From density inequalities to an energy bound: Cm⁵⁶⁺

Cm⁵⁶⁺ (zirconium-like curium) has 40 electrons and a fixed nucleus, with H = Σᵢ(−½∇ᵢ² − 96/rᵢ) + W (continuum, nonrelativistic, atomic units), where W sums 1/rᵢⱼ over 780 pairs. A state with density ρ has kinetic energy T ≥ K∫ρ^(5/3) with K = 2.235 (Lieb–Thirring, with Frank, Hundertmark, Jex and Nam's constant), and ⟨W⟩ ≥ D(ρ) − C∫ρ^(4/3) with C = 1.68 (Lieb–Oxford), where D is the Hartree energy. Use them to bound Cm⁵⁶⁺'s lowest energy E.

Bounds are rounded outwards (lower ones down, upper ones up). Gaps and percentages come from the printed numbers.

The Hartree–Fock determinant [Kr] 4d⁴ ⁵D gives E ≤ −25995. It has T = 25995 against K∫ρ^(5/3) = 19215, and a repulsion 340 below its Hartree energy against the allowance C∫ρ^(4/3) = 737 (ρ spherically averaged). So Lieb–Thirring gives away 6780, or 26% of T, and Lieb–Oxford 397.

Without W, Lieb–Thirring gives E ≥ −1.471 × 96² × 40^(1/3) ≥ −46364, where the exact shells give −96²(2/2 + 8/8 + 18/18 + 12/32) ≥ −31104. To keep W, use D(ρ) ≥ ∫Vρ − D(σ), which drops D(ρ − σ) ≥ 0. Here σ is a sum of Gaussians of charges q and radii a, with the potential V = Σq erf(r/a)/r. Then E ≥ 40μ − D(σ) + ∫min[Kρ^(5/3) − Cρ^(4/3) − (96/r − V + μ)ρ], minimized over ρ at each point. With (q, a) = (0.46, 0.0034), (2.9, 0.016), (9.8, 0.05), (26.5, 0.13) and μ = −170, E ≥ −39908. That is still 8804 below the bare shells.

Instead, apply Lieb–Thirring only to a share ε of T, just to tame the concave term, and keep the rest exact. As f(ρ) = εKρ^(5/3) − Cρ^(4/3) ≥ −C²ρ/(4εK), that costs about εT + 40C²/(4εK) = 25995ε + 12.6/ε, which suggests ε ≈ 0.022. The full bound is best at ε = 0.022, which leaves 40 electrons in h = −0.489∇² − 96/r + V − C²/(0.088K), a shift of about 14.4. Then (q, a) = (1.2, 0.0089), (5.2, 0.035), (16.3, 0.097), (17.4, 0.24) gives D(σ) ≤ 5073.2 (the unrounded sum of self-energies near 64.5, 308, 1093, 503 and cross terms near 195, 227, 98.1, 927, 421, 1236) and, per electron, the lower bounds 1s² −4214.3, 2s² −834.5, 2p⁶ −811.4, 3s² −300.1, 3p⁶ −289.3, 3d¹⁰ −269.5, 4s² −152.0, 4p⁶ −147.1, 4d⁴ −138.4, so E ≥ −21737.2 − 5073.2 ≥ −26811.

A better line under f is a tangent to its convex envelope g, taken at the local value of σ: f(ρ) ≥ g(σ) + g′(σ)(ρ − σ). For ε = 0.03, g = f above ρ = (C/(2εK))³ = 1966, where the determinant has about 11 electrons. Now h = −0.485∇² − 96/r + V + g′(σ), with (q, a) = (0.18, 0.0048), (1.2, 0.011), (5.2, 0.037), (16.2, 0.098), (17.2, 0.24). The tables give its terms at a few radii (adding V's parts as rounded), and then its filled levels beside the unscreened ones.

r | σ | V | g′(σ)
0.01 | 95100 | 18 + 96 + 155 + 186 + 81 = 536 | 131
0.02 | 22900 | 9 + 59 + 144 + 184 + 81 = 477 | 26.5
0.05 | 5570 | 4 + 24 + 98 + 172 + 80 = 378 | −4.59
0.1 | 1290 | 2 + 12 + 52 + 138 + 76 = 280 | −10.5
0.2 | 160 | 0.9 + 6.0 + 26.0 + 80.7 + 65.5 = 179.1 | −10.5
0.5 | 2.91 | 0.4 + 2.4 + 10.4 + 32.4 + 34.3 = 79.9 | −10.5

subshell | electrons | −96²/(1.94n²) | determinant's orbital energy | level ≥
1s | 2 | −4751 | −4171 | −4132.6
2s | 2 | −1188 | −828 | −827.1
2p | 6 | −1188 | −805 | −807.0
3s | 2 | −528 | −292 | −297.0
3p | 6 | −528 | −281 | −287.1
3d | 10 | −528 | −262 | −268.8
4s | 2 | −297 | −141 | −149.0
4p | 6 | −297 | −136 | −144.4
4d | 4 | −297 | −127 | −136.1

With D(σ) ≤ 5041.0 (the unrounded sum of self-energies near 2.69, 52.2, 292, 1068, 492 and cross terms near 20.3, 28.3, 33.5, 14.6, 182, 222, 96.9, 907, 416, 1213) and ∫[σg′(σ) − g(σ)] ≤ 177.7, E ≥ −21474.8 − 5041.0 − 177.7 ≥ −26694. Other shares, with σ refitted, give:

ε | constant shift: E ≥ | tangent: E ≥ | gain
0.007 | −27643 | −27642 | 1
0.01 | −27180 | −27173 | 7
0.06 | −27506 | −26833 | 673
0.1 | −28635 | −27114 | 1521

Evaluating each step in the determinant splits the gap (uncertified):

step | constant, ε = 0.022 | tangent, ε = 0.03
Lieb–Oxford | 397.0 | 397.0
Lieb–Thirring on εT | 149.2 | 203.4
replacing f by a line | 260.1 | 89.7
D(ρ − σ) | 0.7 | 0.4
the rest (orbital relaxation, mesh and rounding) | 9.0 | 8.5

The pointwise, constant and tangent bounds miss the determinant by 54%, 3.1% and 2.7% of its energy. In the last, Lieb–Oxford causes 57% of the gap. The bound −26694 closes 86% of the bare shells' gap. Onsager's smearing, which needs no share of T, gives the best bound, E ≥ −26316. The pointwise, constant and tangent bounds took 0.2, 0.5 and 3 seconds, but the constant one started from the σ of Onsager's bound, which took 2.